Cutting planes from counting electrons and coupling spins: 7 electrons in 6 orbitals of the radical CCC[O] with its C3–O bond stretched to 2.55 Å

The radical C₃H₇O (SMILES CCC[O], with its heavy atoms numbered from the left), with its C3–O bond stretched from 1.31 to 2.55 Å. Its heavy atoms lie in the xy plane. Bond lengths in Å: C3–H10 1.12. We keep 7 electrons in 6 localized ROHF/6-31G* orbitals of the doublet, and freeze the other 26. Filled in the mean field: 1 = σ(C3–H10), 2 = σ(C3–O), 3 = p(O). Half filled: 4 = pz(O). Empty: 5 = σ*(C3–O), 6 = σ*(C3–H10).

H = Σ h_pq E_pq + ½ Σ (pq|rs)(E_pq E_rs − δ_qr E_ps), where E_pq = a_p†a_q + b_p†b_q, and a and b annihilate up and down electrons. Our bounds are for this finite model, defined by these rounded integrals, with h_pq = h_qp, (pq|rs) = (qp|rs) = (rs|pq) and all others zero. Repulsion integrals under 3 were replaced by their mean field. All energies are in millihartree.
h11 = −2496, h22 = −3036, h33 = −3338, h44 = −3377, h55 = −2490, h66 = −1636, h12 = −50, h13 = −3, h14 = 12, h15 = −60, h16 = −144, h24 = 6, h25 = 489, h26 = 40, h36 = 9, h46 = −18, h56 = −138
(11|11) = 694, (11|22) = 267, (11|33) = 184, (11|44) = 185, (11|55) = 417, (11|66) = 633, (22|22) = 529, (22|33) = 547, (22|44) = 555, (22|55) = 425, (22|66) = 263, (33|33) = 778, (33|44) = 712, (33|55) = 367, (33|66) = 182, (44|44) = 805, (44|55) = 371, (44|66) = 182, (55|55) = 512, (55|66) = 408, (66|66) = 630
(12|12) = 10, (15|15) = 29, (16|16) = 158, (23|23) = 27, (24|24) = 27, (25|25) = 165, (26|26) = 9, (34|34) = 39, (35|35) = 12, (45|45) = 12, (56|56) = 24
(11|12) = −10, (11|14) = 6, (11|15) = −10, (11|16) = 10, (11|24) = −3, (11|25) = 116, (11|26) = 29, (11|56) = −3, (22|12) = 14, (22|14) = −3, (22|15) = 18, (22|16) = 42, (22|25) = −113, (22|26) = −14, (22|46) = 3, (22|56) = 18, (33|12) = 9, (33|14) = −4, (33|15) = 12, (33|16) = 18, (33|25) = −205, (33|26) = −23, (33|36) = −5, (33|46) = 6, (33|56) = 20, (44|12) = 9, (44|14) = −4, (44|15) = 13, (44|16) = 18, (44|25) = −210, (44|26) = −23, (44|36) = −4, (44|46) = 7, (44|56) = 20, (55|12) = 12, (55|15) = 11, (55|16) = 99, (55|25) = 48, (66|12) = −10, (66|14) = 5, (66|15) = −7, (66|16) = −15, (66|25) = 113, (66|26) = 27, (66|46) = −3, (66|56) = −6
(12|15) = 16, (12|16) = 15, (12|25) = 3, (12|26) = 4, (12|56) = 11, (15|16) = 7, (15|26) = 9, (15|56) = 22, (16|25) = 39, (16|26) = −8, (23|35) = −18, (24|45) = −18, (25|26) = 15, (25|46) = −3, (25|56) = −9, (26|56) = 10

How far can a lower bound on the energy E of the lowest doublet be raised by linear inequalities that can be derived by hand, with no new matrix conditions? The variational 2-RDM (two-electron reduced density matrix) lower bound, or bootstrap, is a semidefinite program. Its unknowns are the one- and two-body moments (expectation values), and it minimizes ⟨H⟩ under conditions that the true state meets. The moments that it finds, the minimizer, need not be those of any state. They can be taken real, and averaged over spin rotations. For an open shell, averaging over rotations makes the program smaller but the bound weaker. We start with the sum rules ⟨N⟩ = 7, ⟨E_pq N⟩ = 7⟨E_pq⟩ and ⟨S²⟩ = ¾, and with ⟨O†O⟩ ≥ 0 for every O that removes two electrons (the P condition), adds two (Q) or moves one (G). At each step we try several further conditions, and keep the cheapest that gains at least three quarters as much as the best.

For orbital 1, say, α1 = a1†a1, β1 = b1†b1, α1′ = 1 − α1, n1 = E11, m1 = 2 − n1, q1 = n1 − 1, S1 is its spin, and z1, s1 and d1 project on zero, single and double occupation. A configuration lists the number of electrons in each orbital. The upper bound comes from a truncated configuration-interaction (CI) trial state, here CI in the configurations 222100, 202120, 212110, 022102, 202111, 112111, 212101, 002122, 012112, 102121, 122101 and 022120, at −12442.082. Its main configurations, with their weights rounded down, are 222100 80.6%, 202120 9.2%, 212110 8.4%, 022102 0.71%, 202111 0.28%, 112111 0.28%. We build several such states with the help of full CI, which is affordable here, and pick one with a small error. Full CI also guides the search, by showing how much is left to gain. Numbers are computed in floating point unless they are called proved. Proved bounds are rounded outwards. Unproved energies and gains can be off by 1 in their last digit, as we round them so that they add up. Working uses the printed numbers, an expectation value given without working uses the unrounded moments, and a 0 may be a small number rounded.

Step 1. P, Q and G give −12452.978, which leaves a gap of 10.896. We show a few of the moments, rounded, in units of 10⁻⁴. We mostly pick ones that differ a lot from the trial state's, or that a test below depends on.
moment | meaning | trial state | minimizer
d6 | σ*(C3–H10) doubly occupied | 88 | 134
m1n5 | holes in σ(C3–H10) times electrons in σ*(C3–O) | 98 | 573
m1n6 | holes in σ(C3–H10) times electrons in σ*(C3–H10) | 390 | 582
q4n5 | excess electrons in pz(O) times electrons in σ*(C3–O) | 0 | 508
S4·S5 | spin correlation of pz(O) and σ*(C3–O) | −626 | −378
S5·S6 | spin correlation of σ*(C3–O) and σ*(C3–H10) | −37 | −79
E52² | a pair from σ(C3–O) to σ*(C3–O) | −5528 | −5996
Against the trial state, the minimizer changes the terms of H that move no electrons by +2.60. Among the others, it saves most on moving a pair from σ(C3–O) to σ*(C3–O) (−7.73), then a pair from σ(C3–H10) to σ*(C3–H10) (−5.37).

To find the numbered tests, we scan thousands of simple inequalities at the minimizer, and pick a few that it breaks, favouring short ones with a large estimated gain.

(1) W = 2 S5·S6 + S1·S6 vanishes unless σ*(C3–H10) has an unpaired electron. If only orbital 5 has one too, W ≥ −3/2, and if only 1 has, W ≥ −¾. If both have, W is ¾ in the quartet and −¾ ± ½√3 in the doublets. So, rounding down, W ≥ −(13/8) s6.
⟨(13/8) s6 + 2 S5·S6 + S1·S6⟩ = (13/8)(71) + 2(−79) + (−14) ≈ −57, which is impossible. The trial state gives 36. Mixing in 57/93 ≈ 61% of the trial state would repair it, so alone it can close at most that much of the gap.

(2) X = β5 + β6 − α1′ takes integer values, so X(X − 1) ≥ 0.
⟨½X(X − 1)⟩ = ⟨α1′ − α1′β5 − α1′β6 + β5β6⟩ = 176 − 146 − 141 + 9 = −102, which is impossible. The trial state gives 8.2.

A triangle inequality says that the probabilities of an occupation pattern on three spin orbitals and of its opposite have a nonnegative sum.
A condition's cost is its number of Lagrange multipliers: one for an equation or inequality, and r(r + 1)/2 for each spin block with r rows, which makes 2034 for P, Q and G. Its gain is the rise in the bound when we add it and solve again.
condition | cost | gain
(1) alone | 1 | 0.146
(2) alone | 1 | 2.240
(1) and (2) | 2 | 2.240
(2) for every choice of orbitals | 60 | 2.279
(1) for every choice of orbitals | 120 | 0.198
all triangle inequalities | 440 | 3.037
We keep (2) for every choice of orbitals, and the gap falls to 8.617.

Step 2.
moment | meaning | trial state | minimizer
z1 | σ(C3–H10) empty | 90 | 125
m1n5 | holes in σ(C3–H10) times electrons in σ*(C3–O) | 98 | 474
S2·S4 | spin correlation of σ(C3–O) and pz(O) | 100 | 274
S4·S5 | spin correlation of pz(O) and σ*(C3–O) | −626 | −351
E52² | a pair from σ(C3–O) to σ*(C3–O) | −5528 | −5905

(3) X = α5 + α6 − α1′ takes integer values, so X(X − 1) ≥ 0.
⟨½X(X − 1)⟩ = ⟨α1′ − α1′α5 − α1′α6 + α5α6⟩ = 163 − 135 − 131 + 55 = −48, which is impossible. The trial state gives 0.1.

(4) The spin of pz(O) can couple to σ(C3–O) only while that holds one electron, and S2·S4 is −¾ in a singlet and ¼ in a triplet. So S2·S4 ≤ ¼ s2.
⟨¼ s2 − S2·S4⟩ = ¼(516) − 274 = −145, which is impossible. The trial state gives 123. So alone it can close at most 145/268 ≈ 54% of the gap.

(5) The spin of σ(C3–H10) can't pair fully with σ(C3–O) and σ*(C3–O) at once. They have spin j ≤ 1, and its product with a spin ½ is at least −(j + 1)/2. So S1·(S2 + S5) ≥ −s1.
⟨s1 + S1·S2 + S1·S5⟩ = 75 + (−56) + (−50) = −31, which is impossible. The trial state gives 31. So alone it can close at most 31/62 ≈ 50% of the gap.

condition | cost | gain
(3) alone | 1 | 0.733
(4) alone | 1 | 0.147
(5) alone | 1 | 0.037
(3) for every choice of orbitals | 20 | 0.733
(4) for every choice of orbitals | 30 | 0.147
(5) for every choice of orbitals | 60 | 0.037
(1) for every choice of orbitals | 120 | 0.026
all triangle inequalities | 440 | 0.758
We keep (3) alone, and the gap falls to 7.884.

Step 3.
moment | meaning | trial state | minimizer
m1n5 | holes in σ(C3–H10) times electrons in σ*(C3–O) | 98 | 414
m2n5 | holes in σ(C3–O) times electrons in σ*(C3–O) | 4706 | 5080
S2·S4 | spin correlation of σ(C3–O) and pz(O) | 100 | 272
S4·S5 | spin correlation of pz(O) and σ*(C3–O) | −626 | −368
E52 | an electron from σ(C3–O) to σ*(C3–O) | 1493 | 1437

(6) X = α5 + β5 + β6 − β1′ − β2′ takes integer values, so X(X − 1) ≥ 0.
⟨½X(X − 1)⟩ = ⟨β1′ + β2′ + β1′β2′ − β1′α5 − β1′β5 − β1′β6 − β2′α5 − β2′β5 − β2′β6 + α5β5 + α5β6 + β5β6⟩ = 164 + 1437 + 76 − 110 − 96 − 129 − 1178 − 1362 − 71 + 1094 + 81 + 61 = −33, which is impossible. The trial state gives 3.

condition | cost | gain
(6) alone | 1 | 0.047
(4) for every choice of orbitals | 30 | 0.137
all triangle inequalities | 440 | 0.025
The last addition has cut the gain of all triangle inequalities from 0.758 to 0.025. We keep (4) for every choice of orbitals, and the gap falls to 7.747.

In one more step we solve with 4 conditions, but the one that we would keep narrows the gap by under 1%. We stop without it.

Erdahl's T1 condition is ⟨O†O + OO†⟩ ≥ 0 for any sum O of products of three annihilators. The three-body terms cancel. T2 is like T1, but for products of a creator followed by two annihilators. T2′ extends T2 by letting each of its two squares add its own single annihilators, on any of the same orbitals, to O.
These three additions cost 91, and close 29% of the gap. Leaving out each addition in turn would lose 0.086, 0.723 and 0.137. For comparison, P, Q and G would leave 3.829 with all of T1 at a cost of 2695, or 0.789 with all of T2′ at a cost of 30201. On top of all of T2′, our inequalities would still gain 0.009, so it doesn't imply them all.

For the member of the multiplet with Sz = S, which S₊ annihilates, instead of the average over rotations, P, Q and G alone would cost 5772 and leave an energy gap of 4.855.

For the conditions that we kept, the Lagrange multipliers write H as a constant plus terms with nonnegative expectation values (a sum-of-squares certificate, too long to print). Rounding them and the trial state, checking in exact arithmetic and rounding the result outwards proves −12449.830 ≤ E ≤ −12442.082.
Evaluating the certificate in the trial state shows where the remaining gap is, rounded so as to add up: 0.838 in P, 1.959 in Q, 4.579 in G, 0.178 in (2) for every choice of orbitals, 0.002 in (3) and 0.191 in (4) for every choice of orbitals. Full CI gives −12442.520, so 0.438 of the gap is the trial state's own error.